Barta's bound for the Heisenberg model on a 20-site fragment of the honeycomb lattice

For 20 spins 1/2, H = Σ Sᵢ·Sⱼ over 23 bonds: 1–5, 2–3, 2–6, 3–7, 4–8, 5–6, 5–9, 6–10, 7–8, 7–11, 8–12, 9–13, 10–11, 10–14, 11–15, 12–16, 13–14, 13–17, 14–18, 15–16, 15–19, 16–20, 18–19. Bound the lowest energy E with total Sᶻ = 0, and the step from E to the lowest energy with Sᶻ = 1.

Bounds are rounded outwards (lower ones down, upper ones up) unless marked “about”. Errors and the step's range come from the printed bounds.

Rotating the sublattice {1,3,6,8,9,11,14,16,17,19} by π about z (Marshall) makes every exchange element −1/2, so E ≥ min Hψ/ψ for any ψ > 0 on the 184,756 configurations with 10 spins down. By Lieb–Mattis the ground state has spin (10 − 10)/2 = 0, so E is its energy. If a counts antiparallel bonds, ψ = 1 has Hψ/ψ = 5.75 − a. As a is at most 23 and averages 23×2×10×10/(20×19) = 230/19, −17.25 ≤ E ≤ −6.355.

Take ψ = tᵃ with t = 1.36. Exchanging an antiparallel bond's spins adds −½t^(the change in a) to the diagonal energy. The worst configuration at each a:
a | configurations | down spins of the worst | Hψ/ψ
23 | 2 | {1,3,6,8,9,11,14,16,17,19} | −5.75 − ½(6t⁻² + 8t⁻³ + 9t⁻⁴) ≥ −10.278
21 | 20 | {2,4,5,7,10,12,13,15,16,18} | −4.75 − ½(t² + 2t⁻¹ + 6t⁻² + 5t⁻³ + 7t⁻⁴) ≥ −10.050
20 | 82 | {1,3,6,8,9,11,14,15,16,17} | −4.25 − ½(t³ + 1 + 2t⁻¹ + 6t⁻² + 5t⁻³ + 5t⁻⁴) ≥ −10.090
19 | 398 | {1,3,6,8,9,10,15,16,17,18} | −3.75 − ½(5 + 6t⁻¹ + 6t⁻² + 2t⁻³) ≥ −10.476
18 | 1216 | {1,2,7,8,9,10,14,15,16,17} | −3.25 − ½(2t + 4 + 5t⁻¹ + 6t⁻² + t⁻³) ≥ −10.269
17 | 3572 | {3,4,5,6,11,12,13,15,16,18} | −2.75 − ½(t² + 2t + 5 + 4t⁻¹ + 4t⁻² + t⁻³) ≥ −10.286
16 | 7980 | {3,4,5,9,10,11,12,16,17,18} | −2.25 − ½(2t + 12 + 2t⁻¹) ≥ −10.346
15 | 15,060 | {1,2,7,8,9,13,14,15,16,18} | −1.75 − ½(t⁴ + t² + 2t + 6 + 4t⁻¹ + t⁻²) ≥ −10.487
14 | 22,816 | {1,2,4,9,10,11,14,15,16,17} | −1.25 − ½(t⁴ + t³ + 2t² + 2t + 3 + 2t⁻¹ + 2t⁻² + t⁻³) ≥ −10.403
13 | 28,964 | {1,2,3,4,9,10,13,14,15,16} | −0.75 − ½(2t³ + 2t² + 4t + 5) ≥ −10.336
12 | 30,740 | {1,2,4,9,10,11,13,14,15,16} | −0.25 − ½(t⁴ + 2t³ + 3t² + 2t + 3 + t⁻¹) ≥ −10.479
11 | 27,932 | {1,2,9…16} | 0.25 − ½(t⁴ + 3t³ + 3t² + t + 2 + t⁻¹) ≥ −10.056
10 | 21,224 | {1,2,10…17} | 0.75 − ½(t⁴ + 4t³ + 3t² + 1 + t⁻¹) ≥ −9.634
9 | 13,660 | {1,4,5,6,10,11,12,15,16,17} | 1.25 − ½(2t⁴ + 3t³ + 2t² + t + 1) ≥ −8.974
8 | 7180 | {2,6,10…17} | 1.75 − ½(2t⁴ + 4t³ + 2t²) ≥ −8.552
7 | 2810 | {1,3,5,7,9,11,13,15,17,19} | 2.25 − ½(5t⁴ + 2t²) ≥ −8.153
6 | 824 | {1,4,5,8,9,12,13,14,18,19} | 2.75 − ½(3t⁴ + 2t³ + t²) ≥ −5.822
5 | 240 | {2,3,4,6,7,8,10,11,12,17} | 3.25 − ½(3t⁴ + t³ + t²) ≥ −4.065
4 | 30 | {2,3,6,7,10,11,14,15,18,19} | 3.75 − ½(4t⁴) ≥ −3.093
3 | 6 | {1,2,3,5,6,9,10,13,14,17} | 4.25 − ½(t⁴ + 2t³) ≥ 0.024
So E ≥ −10.487. Raising t worsens the row a = 15, and lowering it a = 19. Numerically, those values of a hold 10% and 14% of the true state's weight.

For comparison, H is the sum of the stars of 1, 2 and 3 bonds around {1,3,6,8,9,11,14,16,17,19}, with the minima −(1 + 2)/4, −(2 + 2)/4 and −(3 + 2)/4, so E ≥ −2×0.75 − 3×1 − 5×1.25 = −10.75.

The eigenvector certifies −9.16524 ≤ E ≤ −9.16523. Barta's and Rayleigh's bounds, each optimized, with parameters counted after symmetry and errors relative to that upper end:
  tᵃ (1 parameter, 0.3 s): −10.481 (14%) and −8.761 (4.4%)
  a factor per bond (7 parameters, 0.4 s): −10.079 (10%) and −8.904 (2.9%)
  + pairs at distance 2 (17 parameters, 0.6 s): −9.978 (8.9%) and −9.002 (1.8%)
  + all pairs (50 parameters, 3 s): −9.591 (4.6%) and −9.080 (0.93%)
Rayleigh's best t is about 1.544, and at its unrounded value Barta's bound is about −14.4.

With 9 spins down, such functions give [−9.552, −9.034]. So by them alone the singlet–triplet gap lies between −9.552 + 9.08 = −0.472 and −9.034 + 9.591 = 0.557, which doesn't even show its sign. That sector's eigenvector certifies [−9.10683, −9.10682], and the two eigenvectors narrow the difference to [0.0584, 0.05842].